A wire network of eight cells at flux 1/3 per square

· · 1 2
3 4 5 ·
6 7 8 ·

Equal digits mark the unit squares of one cell, and thin wires follow the cells' outlines. With f = 1/3 flux quanta per square, bound the lowest eigenvalue λ of (−i d/ds − a)², where a is the vector potential along a wire and junctions are Kirchhoff. In a superconductor, λ sets the Little–Parks shift of Tc.

Bounds are rounded outwards (lower ones down, upper ones up). Percentages come from the printed bounds.

From the picture's lower left corner, the junctions are at A(3, 3), B(1, 2), C(2, 2), D(3, 2), E(0, 1), F(1, 1), G(2, 1), H(3, 1), I(1, 0), J(2, 0). A ring of length P whose flux is δ from an integer costs at least (2πδ/P)². Share out each wire's kinetic energy among rings:

cells enclosed | wires | P | flux | level | share | share×level ≥
1 | AC AD CD | 4 | 1/3 | π²/36 | 1/2 | 0.137
2 | AD AD′ | 4 | 1/3 | π²/36 | 1/2 | 0.137
3 | BE BF EF | 4 | 1/3 | π²/36 | 1/2 | 0.137
4 | BC BF CG FG | 4 | 1/3 | π²/36 | 1/2 | 0.137
5 | CD CG DH GH | 4 | 1/3 | π²/36 | 1/2 | 0.137
6 | EF EI FI | 4 | 1/3 | π²/36 | 1/2 | 0.137
7 | FG FI GJ IJ | 4 | 1/3 | π²/36 | 1/2 | 0.137
8 | GH GJ HJ | 4 | 1/3 | π²/36 | 1/2 | 0.137
1, 2, 3, 4, 5, 6, 7, 8 | AC AD′ BC BE DH EI HJ IJ | 14 | 8/3 | π²/441 | 1/2 | 0.011

No wire's shares may exceed 1 in all, and each wire collects share×level from every ring through it. The phase θ is for later.

wire | cells beside it | ℓ | θ = 2πf∫x dy | share used | cost per probability
AC | 1 | 2 | −4π/3 | 1 | 0.137 + 0.011 = 0.148
AD | 1, 2 | 1 | −2π | 1 | 0.137 + 0.137 = 0.274
AD′ | 2 | 3 | −8π/3 | 1 | 0.137 + 0.011 = 0.148
BC | 4 | 1 | 0 | 1 | 0.137 + 0.011 = 0.148
BE | 3 | 2 | 0 | 1 | 0.137 + 0.011 = 0.148
BF | 3, 4 | 1 | −2π/3 | 1 | 0.137 + 0.137 = 0.274
CD | 1, 5 | 1 | 0 | 1 | 0.137 + 0.137 = 0.274
CG | 4, 5 | 1 | −4π/3 | 1 | 0.137 + 0.137 = 0.274
DH | 5 | 1 | −2π | 1 | 0.137 + 0.011 = 0.148
EF | 3, 6 | 1 | 0 | 1 | 0.137 + 0.137 = 0.274
EI | 6 | 2 | 0 | 1 | 0.137 + 0.011 = 0.148
FG | 4, 7 | 1 | 0 | 1 | 0.137 + 0.137 = 0.274
FI | 6, 7 | 1 | −2π/3 | 1 | 0.137 + 0.137 = 0.274
GH | 5, 8 | 1 | 0 | 1 | 0.137 + 0.137 = 0.274
GJ | 7, 8 | 1 | −4π/3 | 1 | 0.137 + 0.137 = 0.274
HJ | 8 | 2 | −2π | 1 | 0.137 + 0.011 = 0.148
IJ | 7 | 1 | 0 | 1 | 0.137 + 0.011 = 0.148

The cheapest wire bounds the whole, so λ ≥ 0.148, set by AC, AD′, BC, BE, DH, EI, HJ and IJ. From above, London's trial state has constant modulus. If its phase winds (0, 0, 0, 0, 1, 0, 1, 0) times around the cells, its loop currents 2πj obey Kirchhoff's equations, with lengths as resistances and winding − flux as the source:

4j₁ − j₂ − j₅ = −1/3
−j₁ + 4j₂ = −1/3
4j₃ − j₄ − j₆ = −1/3
−j₃ + 4j₄ − j₅ − j₇ = −1/3
−j₁ − j₄ + 4j₅ − j₈ = 1 − 1/3
−j₃ + 4j₆ − j₇ = −1/3
−j₄ − j₆ + 4j₇ − j₈ = 1 − 1/3
−j₅ − j₇ + 4j₈ = −1/3

Thus j ≈ (−0.076010, −0.102336, −0.114770, −0.046419, 0.131628, −0.079326, 0.130799, −0.017727), and Σj×(right side) ≈ 0.32048. Times 4π², over the total length 23, this gives λ ≤ 0.5501. The windings (0, 0, 0, 0, 1, 1, 0, 0) give the next-lowest value, 0.5699.

Solving on each wire gives an exact count. The levels below k² number Σ⌊kℓ/π⌋ plus the negative pivots of the Hermitian matrix with diagonal Σ cot kℓ and off-diagonals −Σexp(iθ)/sin kℓ.

Here every kℓ is below π, so only the pivots count.

k | pivots, A to J | count
0.65 | 1.19, 2.91, 2.38, 1.61, 1.34, 2.38, 3.46, 0.726, 1.61, 0.0040 | 0
0.6501 | 1.19, 2.91, 2.38, 1.61, 1.34, 2.38, 3.46, 0.724, 1.61, −0.00056 | 1

The count gives 0.42250 ≤ λ ≤ 0.42264. The rings reach 35% of that upper bound, and London's exceeds it by 30%.

The three methods at this and other fields:

flux f | rings' bound, best shares | λ | London's bound | windings
1/20 | 0.0112 | 0.0210 to 0.0211 | 0.0212 | (0, 0, 0, 0, 0, 0, 0, 0)
1/10 | 0.0436 | 0.0823 to 0.0824 | 0.0846 | (0, 0, 0, 0, 0, 0, 0, 0)
1/5 | 0.123 | 0.250 to 0.251 | 0.339 | (0, 0, 0, 0, 0, 0, 0, 0)
3/10 | 0.151 | 0.388 to 0.389 | 0.534 | (0, 0, 0, 1, 0, 0, 0, 0)
1/3 | 0.148 | 0.42250 to 0.42264 | 0.551 | (0, 0, 0, 0, 1, 0, 1, 0)
2/5 | 0.201 | 0.469 to 0.470 | 0.606 | (0, 0, 1, 0, 1, 0, 1, 0)
1/2 | 0.308 | 0.433 to 0.434 | 0.559 | (0, 1, 1, 0, 1, 0, 1, 0)